Weighted Anderson clusters for the spin-½ Heisenberg diamond chain

Each cell n ∈ ℤ has spins aₙ, bₙ and cₙ of length ½ (ħ = 1), and

H = Σₙ [aₙ·bₙ + aₙ·cₙ + bₙ·aₙ₊₁ + cₙ·aₙ₊₁ − 0.5 bₙ·cₙ].

Bound the ground-state energy per cell, e, by sharing each coupling among its copies in a finite cluster, equally and then optimally.

Gaps and percentage ranges come from the printed, rounded bounds, and the ranges are rounded outwards (lower ends down, upper ends up).

If the translates of K add up to H, then e is at least K's lowest level. All bounds are verified and rounded outwards. On the consecutive sites a₁, b₁, c₁, a₂ (written a₁…a₂), equal shares give

K = a₁·b₁ + a₁·c₁ + b₁·a₂ + c₁·a₂ − (1/2) b₁·c₁.

For total spin 0, with a₁ + b₁ of length 0 or 1, the matrix is [[−3/2, −5√3/8], [−5√3/8, −1/4]]. The sectors of K begin at −2.125 for total spin 0 (2 multiplets), −1.125 for 1 (3) and 0.875 for 2 (1). So e ≥ −2.125.

On a₁…b₂, equal shares give

K = (1/2) (a₁·b₁ + a₂·b₂) + a₁·c₁ + b₁·a₂ + c₁·a₂ − (1/2) b₁·c₁.

The sectors of K begin at −1.9442 for total spin ½ (5 multiplets), −1.050 for 3/2 (4) and 0.875 for 5/2 (1). So e ≥ −1.945.

The lowest multiplet has ⟨a₁·b₁⟩ = −0.41 and ⟨a₂·b₂⟩ = −0.21. To first order, moving part of a positive coupling to a copy with a higher mean raises the level. Optimizing and rounding gives

K = 0.25 a₁·b₁ + 0.75 a₂·b₂ + a₁·c₁ + b₁·a₂ + c₁·a₂ − 0.5 b₁·c₁.

The sectors of K begin at −1.918 for total spin ½, −1.102 for 3/2 and 0.875 for 5/2. So e ≥ −1.918.

Matrix-product states of bond dimension χ give e ≤ −1.452 (χ = 2), −1.5787 (χ = 4) and −1.5790 (χ = 8 to 48). For 13 of the 29 clusters tried, picked by their results, the table has the lower bound with equal shares, that level's total spin, and the bound with optimized shares. A gap is the distance to −1.5790 as a fraction of |e| ≈ 1.5790.

cluster | spins | states | equal shares | total spin | gap | optimized | gap | time
a₁…a₂ | 4 | 16 | −2.125 | 0 | 35% | −2.125 | 35% | 0.01 s
b₁…c₂ | 5 | 32 | −1.625 | 3/2 | 2.9% | −1.625 | 2.9% | 0.01 s
a₁…c₂ | 6 | 64 | −1.749 | 1 | 11% | −1.625 | 2.9% | 0.03 s
b₁…b₃ | 7 | 128 | −1.692 | 3/2 | 7.2% | −1.623 | 2.8% | 0.05 s
b₁…c₃ | 8 | 256 | −1.604 | 2 | 1.6% | −1.602 | 1.5% | 0.09 s
a₁…c₃ | 9 | 512 | −1.684 | 3/2 | 6.6% | −1.601 | 1.4% | 0.4 s
b₁…b₄ | 10 | 1024 | −1.645 | 2 | 4.2% | −1.600 | 1.3% | 0.3 s
a₁…b₄ | 11 | 2048 | −1.693 | 3/2 | 7.2% | −1.599 | 1.3% | 1 s
b₁…c₄ | 11 | 2048 | −1.596 | 5/2 | 1.1% | −1.592 | 0.82% | 0.5 s
c₁…a₅ | 11 | 2048 | −1.693 | 3/2 | 7.2% | −1.599 | 1.3% | 1 s
a₁…c₄ | 12 | 4096 | −1.654 | 2 | 4.7% | −1.592 | 0.82% | 3 s
b₁…b₅ | 13 | 8192 | −1.625 | 5/2 | 2.9% | −1.591 | 0.76% | 12 s
b₁…c₅ | 14 | 16384 | −1.592 | 3 | 0.82% | −1.5871 (unconverged) | 0.51% | 12 s

So −1.5871 ≤ e ≤ −1.5790. The lower bound comes from the row b₁…c₅, by a separate certificate that is not printed. The cluster c₁…a₅, which cuts a₁·c₁, b₁·a₂, b₁·c₁ on the left and a₅·b₅, a₅·c₅ on the right, leaves an optimized gap of 0.0200, which is 1.5 times the 0.0130 of b₁…c₄, which cuts a₁·b₁, a₁·c₁ on the left and b₄·a₅, c₄·a₅ on the right. On b₁…c₄ optimizing gains 0.004. With the rest kept equal, reweighting aₙ·bₙ, aₙ·cₙ, bₙ·aₙ₊₁ and cₙ·aₙ₊₁ alone recovers over 99.9% of the unrounded gain; bₙ·cₙ alone, under 0.1%.

On b₁…b₅, the rounded shares below, listed from left to right, prove e ≥ −1.593. This cluster's −1.591 in the table above uses the shares before rounding. At the optimum, some state of the lowest level gives all copies of a term one mean. The means are uncertified.

term | copies' means at equal shares | new shares | common mean at the optimum | trial state
aₙ·bₙ | −0.34, −0.36, −0.36, −0.45 | 0.25, 0.48, 0.26, 0.01 | −0.367 | −0.364
aₙ·cₙ | −0.41, −0.43, −0.42 | 0.25, 0.49, 0.26 | −0.369 | −0.364
bₙ·aₙ₊₁ | −0.36, −0.34, −0.34, −0.41 | 0.2, 0.48, 0.3, 0.02 | −0.365 | −0.364
cₙ·aₙ₊₁ | −0.36, −0.32, −0.31, −0.37 | 0.2, 0.48, 0.3, 0.02 | −0.365 | −0.364
bₙ·cₙ | 0.25, 0.25, 0.25, 0.25 | 0.1, 0.31, −0.93, 0.02 | 0.250 | 0.250

The classical energy is −1.125, so fluctuations deepen it by 40.3 to 41.1%. Linear spin-wave theory gives −1.5615, above [−1.5871, −1.5790].

With coupling J on bₙ·cₙ, the cluster a₁…b₂ has these rounded best shares. The upper bounds use χ ≤ 16.

J | equal-share bound | shares of aₙ·bₙ | e ≥ | e ≤
−0.25 | −1.885 | 0.25, 0.75 | −1.863 | −1.516
−0.75 | −2.005 | 0.25, 0.75 | −1.975 | −1.641
−1 | −2.066 | 0.25, 0.75 | −2.033 | −1.704
−1.5 | −2.188 | 0.25, 0.75 | −2.151 | −1.829